Half molecule, half atom: a lower bound for (d, p, μ⁻)

With rounded mass ratios and Coulomb forces alone, (d, p, μ⁻) has masses 18, 9 and 1 and charges 1, 1 and −1. In the 3D continuum (ħ = 1),
H = p₁²/36 + p₂²/18 + p₃²/2 + 1/r₁₂ − 1/r₁₃ − 1/r₂₃.
E is the bottom of the spectrum at zero total momentum.

Final and intermediate bounds are rounded outwards (lower ones down, upper ones up), with their coefficients and those of P rounded in the safe direction. Gaps come from the printed bounds.

1. The split. H is the sum of a molecule with 1 and 2 fixed and an atom with 3 fixed, so E is at least the sum of their lowest energies:
H′ = p₃²/2 + 0.94(1.05/r₁₂ − 1/r₁₃ − 1/r₂₃),
H″ = p₁²/36 + p₂²/18 + 0.013/r₁₂ − 0.06/r₁₃ − 0.06/r₂₃.
By scaling, H′ is at least 0.94² times the least value of ε + 1.05/R, where ε is the lowest level of h = −∇²/2 − 1/r₁ − 1/r₂ with centres R apart.

2. The molecule at a few distances. Put ξ = (r₁ + r₂)/R, η = (r₂ − r₁)/R, x = η² and ψ = (ξ + c)^σ·e^(−pξ)P(x), with σ = 2R/(2p) − 1. Then hψ/ψ + 2p²/R² = (GP/P − f)/(2r₁r₂), where y = 1/(ξ + c),
f = σ[2pc + σ + 1 − 2(p(c² − 1) + cσ)y + (σ − 1)(c² − 1)y²] and GP = (1 − x)(p²P − 2P′ − 4xP″) + 4xP′.
By Barta's inequality, P > 0 and GP ≥ P·max f prove that h is at least −2p²/R². P comes from the power series, and a polynomial is nonnegative on [0, 1] if its coefficients' running sums are.
R = 1.5, p = 1.19: σ = 3/2.38 − 1 ≈ 0.26050, and c = 0.9 gives f ≤ 0.887 − 0.004y + 0.037y² ≤ 0.896 for 0 < y ≤ 1/1.9. P = 1 + 0.26x + 0.02x² has GP − 0.896P = 0.0001 + 0.039126x + 0.042216x² − 0.028322x³ ≥ 0. So R²ε ≥ −2.8322.
R = 3.8, p = 2.43: σ = 7.6/4.86 − 1 ≈ 0.56379, and c = 0.895 gives f ≤ 3.334 − 0.023y + 0.049y² ≤ 3.336 for 0 < y ≤ 1/1.895. P = 1 + 1.284x + 0.424x² + 0.066x³ has GP − 3.336P = 0.0009 + 0.0095676x + 0.007322x² + 0.4378698x³ − 0.3897234x⁴ ≥ 0. So R²ε ≥ −11.8098.
R = 9, p = 4.99: σ = 18/9.98 − 1 ≈ 0.80361, and c = 0.92 gives f ≤ 8.828 + 0.044y + 0.025y² ≤ 8.858 for 0 < y ≤ 1/1.92. P = 1 + 8.021x + 12.65x² + 8.543x³ + 3.23x⁴ + 0.796x⁵ has GP − 8.858P = 0.0001 + 0.0995841x − 0.0811371x² − 0.0126047x³ + 0.0144287x⁴ + 19.9021886x⁵ − 19.8204796x⁶ ≥ 0. So R²ε ≥ −49.8002.

3. Between them. R²ε is concave, since in units of R the operator R²h is linear in R. So it lies above its chords, and for U = ε + 1.05/R:
R ≤ 0.75: the united atom gives R²ε ≥ −2R², and U ≥ −0.6.
0.75 to 1.5: R²ε ≥ 0.582 − 2.277R, so U ≥ 0.582/R² − 1.227/R ≥ −0.647, with the minimum at R ≈ 0.949.
1.5 to 3.8: R²ε ≥ 3.023 − 3.904R, so U ≥ 3.023/R² − 2.854/R ≥ −0.674, with the minimum at R ≈ 2.12.
3.8 to 9: R²ε ≥ 15.953 − 7.306R, so U ≥ 15.953/R² − 6.256/R ≥ −0.614, with the minimum at R ≈ 5.10.
R ≥ 9: ε rises with R (Lieb and Simon), so U ≥ −49.8002/9² ≥ −0.615.
So H′ ≥ −0.94²·0.674 ≥ −0.5956.

4. The atom. Without 0.013/r₁₂ the ground state is exp(−1.08r₁₃ − 0.54r₂₃), at −0.0324 − 0.0162 = −0.0486, and the next level is 0.01215 higher. The bare ground state has ⟨r₁₂⟩ = 3/2.16 + 3/1.08 − (3·1.08² + 7·1.08·0.54 + 3·0.54²)/(2·1.62³) ≤ 3.173, so by Cauchy–Schwarz 0.013/r₁₂ is at least 0.013/3.173 times its projector. That lifts this one state and leaves the next level where it is.
H″ ≥ −0.0486 + min(0.013/3.173, 0.01215) ≥ −0.0446. Together, E ≥ −0.5956 − 0.0446 = −0.6402.

5. Bazley's bound on the whole of H. With p₃² dropped, the bare state exp(−18r₁₃ − 9r₂₃) has ⟨r₁₂⟩ = 185/972, and the same projection gives E ≥ −27/2 + min(1/(185/972), 27/8) = −10.125.

6. A trial state. Any state's mean energy bounds E from above. Put r₁₂ = x + y, r₁₃ = x + z, r₂₃ = y + z, with volume r₁₂r₁₃r₂₃ dx dy dz. For the weight exp(−αx − βy − γz), let Π = αβγ. In units of 1/Π³, the overlap (the integral of 1) is 2(α + β + γ)(αβ + αγ + βγ) − 4Π, and the integral of 1/r₁₂ is 2α²β² + (α + β + γ)Π. By parts, ψ = e^(−F) has ⟨p²⟩ = ⟨∇²F⟩/2. Take ψ = exp(−r₁₂/2 − 11r₁₃/2).
ψ² has (α, β, γ) = (12, 1, 11), Π = 132 and overlap 2·24·155 − 4·132 = 6912. 1/r₁₂ gives 2·12² + 3168 = 3456, 1/r₁₃ gives 2·132² + 3168 = 38016 and 1/r₂₃ gives 2·11² + 3168 = 3410.
Then p₁² gives (1/2)·3456 + (11/2)·38016 = 210816, p₂² gives (1/2)·3456 = 1728 and p₃² gives (11/2)·38016 = 209088. The kinetic energy is (1/36)·210816 + (1/18)·1728 + (1/2)·209088 = 110496 and the net attraction is −3456 + 38016 + 3410 = 37970.
Multiplying the exponents by λ gives ⟨H⟩ ≤ 15.987λ² − 5.4933λ. At λ ≈ 0.1718, E ≤ −5.4933²/(4·15.987) ≤ −0.4718. That fails to prove binding: an atom with the other particle far away does better, E ≤ −9/19 ≤ −0.4736.

Result: −0.6402 ≤ E ≤ −0.4736. Relative to the separate atom's binding, 0.4736, the gaps are 35.2% (molecule plus atom) and 2038% (Bazley).